Three quarks of masses 1, 5 and 5 with a Coulomb strength of 1/4

In the 3D continuum (ħ = 1), with no exchange symmetry imposed, H = p₁²/2 + p₂²/10 + p₃²/10 + Σ (rᵢⱼ − 1/(4rᵢⱼ)). Bound the lowest energy E at zero total momentum.

Final and intermediate bounds are rounded outwards (lower ones down, upper ones up), with their coefficients rounded in the safe direction. Gaps come from the printed numbers.

1. Sharing the kinetic energy. Each of these momenta is conjugate to its pair's separation, and is squared using p₁ + p₂ + p₃ = 0:
k₁₂ = 3p₁/4 − p₂/4, k₁₂² = 3p₁²/4 + p₂²/4 − 3p₃²/16
k₁₃ = 3p₁/4 − p₃/4, k₁₃² = 3p₁²/4 − 3p₂²/16 + p₃²/4
k₂₃ = p₂/2 − p₃/2, k₂₃² = −p₁²/4 + p₂²/2 + p₃²/2
The kinetic energy is at least 88k₁₂²/245 + 88k₁₃²/245 + 38k₂₃²/245, term by term:
p₁²: (3/4)(88/245) + (3/4)(88/245) − (1/4)(38/245) = 1/2
p₂²: (1/4)(88/245) − (3/16)(88/245) + (1/2)(38/245) = 0.1
p₃²: −(3/16)(88/245) + (1/4)(88/245) + (1/2)(38/245) = 0.1

2. The pairs. H is at least the sum of three pair Hamiltonians, each its ak² plus its potential. If φu > 0 and Q = r(h − ε)(φu)/φ ≥ 0, then h ≥ ε, by Barta's inequality. The polynomial u is the series solution of Q = 0, cut off and rounded down.
As 88/245 ≥ 1/2.79, pairs 12 and 13 are each at least h/2.79, with h = −∇² − 0.6975/r + 2.79r.
ε = 3.67, φ = exp(−2.9r): Q = −ru″ − (2 − 5.8r)u′ + (5.1025 − 12.08r + 2.79r²)u.
Then u = 1 + 2.551r + 2.622r² + 1.313r³ gives Q ≥ 0.0005 + 0.0002775r + 0.011875r² + 4.9893r³ − 8.5457r⁴ + 3.6632r⁵ ≥ 0, as 8.5457² ≤ 4·4.9893·3.6632.
As 38/245 ≥ 1/6.45, pair 23 is at least h/6.45, with h = −∇² − 1.6125/r + 6.45r.
ε = 5.16, φ = exp(−4r): Q = −ru″ − (2 − 8r)u′ + (6.3875 − 21.16r + 6.45r²)u.
Then u = 1 + 3.19r + 4.12r² + 2.59r³ gives Q ≥ 0.0075 + 0.01612r + 0.1061r² + 12.09r³ − 28.24r⁴ + 16.70r⁵ ≥ 0, as 28.24² ≤ 4·12.09·16.70.
So E ≥ 3.67/2.79 + 3.67/2.79 + 5.16/6.45 = 4786/1395 ≥ 3.430.

3. A Gaussian. Take ψ = exp(−(r₁₂² + r₁₃² + 3r₂₃²)/2), and read its coefficients as conductances, with Laplacian
L = [2, −1, −1; −1, 4, −3; −1, −3, 4].
With node 3 grounded, its inverse is [4, 1; 1, 2]/7.
The resistances Rᵢⱼ are 4 (12), 4 (13) and 2 (23), over 7. Each component of rᵢⱼ has the variance Rᵢⱼ/2, so ⟨r⟩ = 2√(R/π) and ⟨1/r⟩ = 2/√(πR), while ⟨pᵢ²⟩ = 3Lᵢᵢ/2. The kinetic energy is (3/4)(2 + 4/5 + 4/5) = 2.7, Σ⟨1/r⟩ = 2√(7/π)·(1/√4 + 1/√4 + 1/√2) ≥ 5.0964, and Σ⟨r⟩ = 2(√4 + √4 + √2)/√(7π) ≤ 2.3091.

4. The upper bound. Stretching that state by t gives ⟨H⟩ ≤ 2.7/t² + 2.3091t − 1.2741/t. At t = 1.2, E ≤ 3.585.

Result: 3.430 ≤ E ≤ 3.585. The gap is 8.2% of the trial state's kinetic energy, 2.7/1.2² ≈ 1.88. Exact pair levels, which guided each ε, would give 3.525, and a basis of Gaussians gives 3.542 (both uncertified).

Second case. With no exchange symmetry imposed, H = p₁²/2 + p₂²/10 + p₃²/10 + Σ (rᵢⱼ − 1/rᵢⱼ).

1. Sharing the kinetic energy.
k₁₂ = 0.8p₁ − p₂/5, k₁₂² = 0.8p₁² + p₂²/5 − 0.16p₃²
k₁₃ = 0.8p₁ − p₃/5, k₁₃² = 0.8p₁² − 0.16p₂² + p₃²/5
k₂₃ = p₂/2 − p₃/2, k₂₃² = −p₁²/4 + p₂²/2 + p₃²/2
The kinetic energy is at least 55k₁₂²/162 + 55k₁₃²/162 + 14k₂₃²/81, term by term:
p₁²: 0.8·(55/162) + 0.8·(55/162) − (1/4)(14/81) = 1/2
p₂²: 0.2·(55/162) − 0.16·(55/162) + (1/2)(14/81) = 0.1
p₃²: −0.16·(55/162) + 0.2·(55/162) + (1/2)(14/81) = 0.1

2. The pairs.
As 55/162 ≥ 1/2.95, pairs 12 and 13 are each at least h/2.95, with h = −∇² − 2.95/r + 2.95r.
ε = 0.14, φ = exp(−3.1r): Q = −ru″ − (2 − 6.2r)u′ + (3.25 − 9.75r + 2.95r²)u.
Then u = 1 + 1.625r + 0.9343r² gives Q ≥ 0.00045r + 1.7280r² − 4.3157r³ + 2.7561r⁴ ≥ 0, as 4.3157² ≤ 4·1.7280·2.7561.
As 14/81 ≥ 1/5.79, pair 23 is at least h/5.79, with h = −∇² − 5.79/r + 5.79r.
ε = −5.72, φ = exp(−4.6r): Q = −ru″ − (2 − 9.2r)u′ + (3.41 − 15.44r + 5.79r²)u.
Then u = 1 + 1.705r + 1.010r² gives Q ≥ 0.00005r + 1.4929r² − 5.7225r³ + 5.8479r⁴ ≥ 0, as 5.7225² ≤ 4·1.4929·5.8479.
So E ≥ 0.14/2.95 + 0.14/2.95 − 5.72/5.79 ≥ −0.893.

3. A Gaussian. Take ψ = exp(−(r₁₂² + r₁₃² + 4r₂₃²)/2), and read its coefficients as conductances, with Laplacian
L = [2, −1, −1; −1, 5, −4; −1, −4, 5].
With node 3 grounded, its inverse is [5, 1; 1, 2]/9.
The resistances Rᵢⱼ are 5 (12), 5 (13) and 2 (23), over 9. The kinetic energy is (3/4)(2 + 5/5 + 5/5) = 3, Σ⟨1/r⟩ = 2√(9/π)·(1/√5 + 1/√5 + 1/√2) ≥ 5.4214, and Σ⟨r⟩ = 2(√5 + √5 + √2)/√(9π) ≤ 2.2141.

4. The upper bound. Stretching that state by t gives ⟨H⟩ ≤ 3/t² + 2.2141t − 5.4214/t. At t = 0.85, E ≤ −0.343.

Result: −0.893 ≤ E ≤ −0.343. The gap is 13.3% of the trial state's kinetic energy, 3/0.85² ≈ 4.15. Exact pair levels would give −0.809, and a basis of Gaussians gives −0.696 (both uncertified).